Klein–Gordon levels of a kaon bound to a uniformly charged Nd nucleus, from both sides

In the continuum in three dimensions (ħ = c = 1, unit mass), (E − V)²ψ = (1 − ∇²)ψ with V = −0.438(3 − r²/256)/32 for r < 16 and −0.438/r beyond. This models a fixed nucleus with Z = 60, with rounded parameters and no other forces, and mc² is taken as 493.7 MeV. Bound the lowest positive E for ℓ = 0, ℓ = 1 and ℓ = 2. Errors are relative to the binding energy 1 − E.

Bounds are rounded outwards (lower ones down, upper ones up). Errors come from the printed numbers.

In each sector, and for any φ(r), completing a square gives 1 − ∇² ≥ M = 1 + φ′ + (2ℓ + 2)φ/r − φ². A solution needs (E − V)² ≥ M somewhere, and V ≤ 0, so E ≥ inf L with L = V + √M. From above, a trial energy E < 1 is at or above the level once ⟨(E − V)²⟩ ≥ 1 + ⟨p²⟩ in some state, so any reduced radial function u gives E ≤ ⟨V⟩ + √(1 + ⟨p²⟩ − ⟨V²⟩ + ⟨V⟩²). From a simple start, and with coefficients from convex optimization, each step adds the term that does best and can be rounded and proved in interval arithmetic, with near ties going to the shorter formula. A few of the others, picked by rank, are compared with it, using unrounded and uncertified optima. The tables give L at a few radii, the lower bound's error, and the time to round and prove it. Errors are measured from the middle of a validated node count's interval.

Take ℓ = 0. As V ≥ −0.438/r, N = ½ + √(0.25 − 0.191844) ≈ 0.741156 gives E ≥ N/√(N² + 0.191844) ≥ 0.860 (438%).
1. With φ = 0.1, M = 0.2/r + 0.99 and L ≥ 0.9692, tightest at r ≈ 9.8.
2. Adding r/√(400 + r²) removes 81% of the error. That gain would be 97% as large with r e^(−0.02r) and 36% with e^(−0.02r). The constant drops out. With φ = 0.22r/√(400 + r²), M = 1 + 0.66/√(400 + r²) − 0.0484r²/(400 + r²) − 0.22r²/(400 + r²)^(3/2) and L ≥ 0.97308, tightest at r ≈ 11.
A node count gives 0.97399454 < E < 0.97399455.
step | L(2) | L(6.4) | L(11) | L(17) | L(30) | error | time
1 | 1.0032 | 0.9717 | 0.9695 | 0.9751 | 0.9837 | 18% | 30 ms
2 | 0.97515 | 0.97402 | 0.97310 | 0.97490 | 0.97564 | 3.5% | 60 ms
u = r e^(−0.12r) has ⟨p²⟩ = 9/625 = 0.0144, ⟨V⟩ ≈ −0.03196 and ⟨V²⟩ ≈ 0.00108, so the root is about 1.00715 and E ≤ 0.9752 (4.6%). u = r e^(−0.271√(r² + 625)) has ⟨p²⟩ ≈ 0.01374884, ⟨V⟩ ≈ −0.03283335 and ⟨V²⟩ ≈ 0.00111532, so the root is about 1.00683243 and E ≤ 0.9739991 (0.018%). The Schrödinger level, near 0.9740365 with its rest mass, is too high by about 0.16%.

Take ℓ = 1. As V ≥ −0.438/r, N = ½ + √(2.25 − 0.191844) ≈ 1.93463 gives E ≥ N/√(N² + 0.191844) ≥ 0.9753 (45%).
1. With φ = 0.14, M = 0.56/r + 0.9804 and L ≥ 0.9795, tightest at r ≈ 14.
2. Adding r e^(−0.2r) removes 89% of the error. That gain would be 74% as large with e^(−0.1r). With φ = 0.1748 − 0.058r e^(−0.2r), M = 0.6992/r + 0.96944496 − 0.29e^(−0.2r) + 0.0318768r e^(−0.2r) − 0.003364r²e^(−0.4r) and L ≥ 0.98253, tightest at r ≈ 13 and 33.
3. Adding r e^(−0.1r) removes 34% of the error. That gain would be 97% as large with r/(400 + r²). With φ = 0.16 − 0.0658r e^(−0.2r) + 0.007r e^(−0.1r), M = 0.64/r + 0.9744 + 0.035e^(−0.1r) − 0.00294r e^(−0.1r) − 0.329e^(−0.2r) + 0.034216r e^(−0.2r) − 0.000049r²e^(−0.2r) + 0.0009212r²e^(−0.3r) − 0.00432964r²e^(−0.4r) and L ≥ 0.98266, tightest at r ≈ 15 and 26.
A node count gives 0.9829144 < E < 0.9829145.
step | L(6) | L(11) | L(17) | L(24) | L(40) | error | time
1 | 0.9971 | 0.9809 | 0.9809 | 0.9836 | 0.9862 | 20% | 20 ms
2 | 0.98324 | 0.98262 | 0.98314 | 0.98293 | 0.98266 | 2.3% | 90 ms
3 | 0.98270 | 0.98312 | 0.98295 | 0.98269 | 0.98364 | 1.5% | 0.1 s
u = r² e^(−0.13r) has ⟨p²⟩ = 0.0169, ⟨V⟩ ≈ −0.024955 and ⟨V²⟩ ≈ 0.000690, so the root is about 1.008381 and E ≤ 0.98343 (3.0%). u = r² e^(−0.215√(r² + 400)) has ⟨p²⟩ ≈ 0.0188848, ⟨V⟩ ≈ −0.0264484 and ⟨V²⟩ ≈ 0.0007492, so the root is about 1.0093736 and E ≤ 0.982926 (0.068%).

Take ℓ = 2. As V ≥ −0.438/r, N = ½ + √(6.25 − 0.191844) ≈ 2.96133 gives E ≥ N/√(N² + 0.191844) ≥ 0.98923 (5.7%).
1. With φ = 0.146, M = 0.876/r + 0.978684 and L ≥ 0.9892, tightest at r ≈ 16.
2. Adding r e^(−0.5r) removes 15% of the error. That gain would be 57% as large with r/(400 + r²). With φ = 0.145 − 0.16r e^(−0.5r), M = 0.87/r + 0.978975 − 1.12e^(−0.5r) + 0.1264r e^(−0.5r) − 0.0256r²e^(−r) and L ≥ 0.98929, tightest at r ≈ 18.
A node count gives 0.98981082 < E < 0.98981083.
step | L(10) | L(17) | L(25) | L(35) | L(50) | error | time
1 | 0.99689 | 0.98923 | 0.98932 | 0.98934 | 0.98934 | 6.0% | 20 ms
2 | 0.99716 | 0.98930 | 0.98935 | 0.98940 | 0.98943 | 5.1% | 70 ms
u = r³ e^(−0.13r) has ⟨p²⟩ = 0.0169, ⟨V⟩ ≈ −0.0184997 and ⟨V²⟩ ≈ 0.0003897, so the root is about 1.0083911 and E ≤ 0.989892 (0.80%). u = r³ e^(−0.15√(r² + 144)) has ⟨p²⟩ ≈ 0.01759436, ⟨V⟩ ≈ −0.01892260 and ⟨V²⟩ ≈ 0.00040020, so the root is about 1.00873794 and E ≤ 0.9898154 (0.045%).

Without the node counts, the best bounds above put the steps from one of these levels to the next between 4.27 and 4.87 MeV, and between 3.14 and 3.54 MeV.